TM gap above band 6 of a hexagonal photonic crystal of round rods, with plane group p6

Light in the plane of an infinite crystal obeys −∇²E = (2πν)² εE, for the field perpendicular to the plane, where ν is 1 over the vacuum wavelength. The cell is spanned by two unit vectors 120° apart. With centres in fractional coordinates, ε = 12 in discs of radius 0.08 centred at (1/60, 0.35), (1/3, 59/60), (0.35, 1/3), (0.65, 2/3), (2/3, 1/60) and (59/60, 0.65); and ε = 1 elsewhere. Bound max ν₆(k) and min ν₇(k) over the Brillouin zone.

Bounds, including that on |k|, are rounded outwards (lower ones down, upper ones up). So are the percentages that bound gap/midgap, which come from the printed bounds on ν.

Wave vectors are listed in the reciprocal basis, so exp(2πi G·r) is periodic for integers G = (h, j), and |G|² = (4/3)[h² + hj + j²]. The discs fill f = 6×π×0.08²/(√3/2) ≈ 0.1393 of the cell. So ε has mean 2.532 and Fourier coefficients 11 × f F S, where F = 2J₁(x)/x at x = 2π|G| × radius, and S is the mean of exp(−2πi G·r) over the centres. These are the first few, with each entry calculated from unrounded values:

G | G² | x | F | S | coefficient
(1, 0) | 4/3 | 0.58 | 0.958 | −0.031 | −0.046
(1, 1) | 4 | 1.01 | 0.879 | −0.494 | −0.666
(2, 0) | 16/3 | 1.16 | 0.841 | 0.056 | 0.073
(1, 2) | 28/3 | 1.54 | 0.733 | 0.159 | 0.179
(2, 1) | 28/3 | 1.54 | 0.733 | −0.118 | −0.132
(3, 0) | 12 | 1.74 | 0.666 | 0.967 | 0.987
(2, 2) | 16 | 2.01 | 0.573 | −0.481 | −0.422

Write [g] for a function's matrix in the kept plane waves. Ritz's method, with [ε], gives upper bounds. By Cauchy–Schwarz, multiplication by a positive g is at least the operator that is [1/g]⁻¹ on those waves and 0 on the rest. Apply that to g = c − ε, with a constant c > 12. The omitted waves then decouple and see ε = c. So replacing [ε] by c − [1/g]⁻¹ gives lower bounds, so long as each omitted wave has |k + G|² ≥ cν².

Symmetry and time reversal leave 1/6 of the zone, a triangle with corners Γ = (0, 0), K′ = (2/3, −1/3) and K = (1/3, 1/3). There |k| ≤ 0.667, so c = (least omitted |G| − 0.667)²/1.19², rounded down, serves up to ν = 1.19. Where a coarse search puts the edges:

waves | next G² | c | ν₆ at Γ | ν₇ at Γ | time
13 | 16/3 | 1.9 | ≤ 0.793, no lower bound | ≤ 1.062, no lower bound | 4 ms
43 | 52/3 | 8.63 | ≤ 0.761, no lower bound | ≤ 1.045, no lower bound | 6 ms
121 | 48 | 27.6 | [0.727, 0.745] | [0.973, 1.014] | 35 ms
349 | 388/3 | 80.9 | [0.7408, 0.7440] | [0.9990, 1.0040] | 0.4 s

With 349 waves, the symmetry points and corners have:

k | vacuum ν² | ν₆ | ν₇
Γ | 0, 4/3 (×6) | [0.740, 0.744] | [0.999, 1.004]
M = (1/2, 0) | 1/3 (×2), 1 (×2), 7/3 (×4) | [0.696, 0.700] | [1.074, 1.079]
K′ | 4/9 (×3), 16/9 (×3), 28/9 (×6) | [0.676, 0.680] | [1.105, 1.111]

The quadratic form is convex in k. So on a triangle, the top Ritz value in the centre's six lowest states is greatest at a corner, and bounds ν₆ from above. Five triangles give ν₆ ≤ 0.7491:

corners | its ν there
Γ, (1/6, −1/12), (1/6, 1/6) | 0.7491, 0.7433, 0.7389
(1/6, −1/12), (1/3, −1/6), (1/6, 1/6) | 0.7433, 0.7341, 0.7387
(1/6, 1/6), (1/3, −1/6), (1/3, 1/12) | 0.7340, 0.7387, 0.7201
(1/6, 1/6), (1/3, 1/12), K | 0.7343, 0.7201, 0.6909
(1/3, −1/6), K′, K | 0.7402, 0.7036, 0.7298

For ν₇, take the lower-bound form, replace it by its tangent in k at the centre, and add a large penalty, of rank six, on its own six lowest states there. The least eigenvalue is then at most ν₇², and concave in k, so it's least at a corner. Five triangles give ν₇ ≥ 0.9937:

corners | its ν there
Γ, (1/6, −1/12), (1/12, 1/12) | 0.9937, 1.0061, 1.0061
(1/12, 1/12), (1/6, −1/12), (1/6, 1/6) | 1.0096, 0.9995, 1.0335
(1/6, −1/12), (1/3, −1/6), (1/6, 1/6) | 1.0049, 1.0331, 1.0234
(1/6, 1/6), (1/3, −1/6), K | 1.0380, 1.0021, 1.0757
(1/3, −1/6), K′, K | 1.0231, 1.0730, 1.0379

Now bisect the worst cell repeatedly, each half keeping its parent's bound if that is better.

triangles | max ν₆ ≤ | min ν₇ ≥ | gap/midgap ≥ | time
1 + 1 | 0.7786 | 0.9236 | 17.0% | 0.1 s
5 + 5 | 0.7491 | 0.9937 | 28.0% | 0.8 s
20 + 20 | 0.7440 | 0.9990 | 29.2% | 3.1 s

So 0.7440 < ν < 0.9990 has no TM mode. Conversely ν₆ ≥ 0.7408 at Γ and ν₇ ≤ 1.0040 there too, which encloses both edges and limits the ratio to 30.2%. Before rounding, the cutoff's uncertainty in those two levels makes up nearly all of the enclosures' combined width. Those two Ritz states hold 94% and 41% of their electric energy where ε = 12.

With 151 waves and other sizes:

radius | max ν₆ | min ν₇
0.065 | [0.801, 0.834] | [1.059, 1.094]
0.075 | [0.744, 0.771] | [1.002, 1.042]
0.085 | [0.700, 0.723] | [0.934, 0.972]
0.095 | [0.666, 0.685] | [0.862, 0.898]

Raising ε anywhere lowers every frequency, so 0.834 < ν < 0.862 stays free of TM modes even if each radius errs independently by up to 0.015.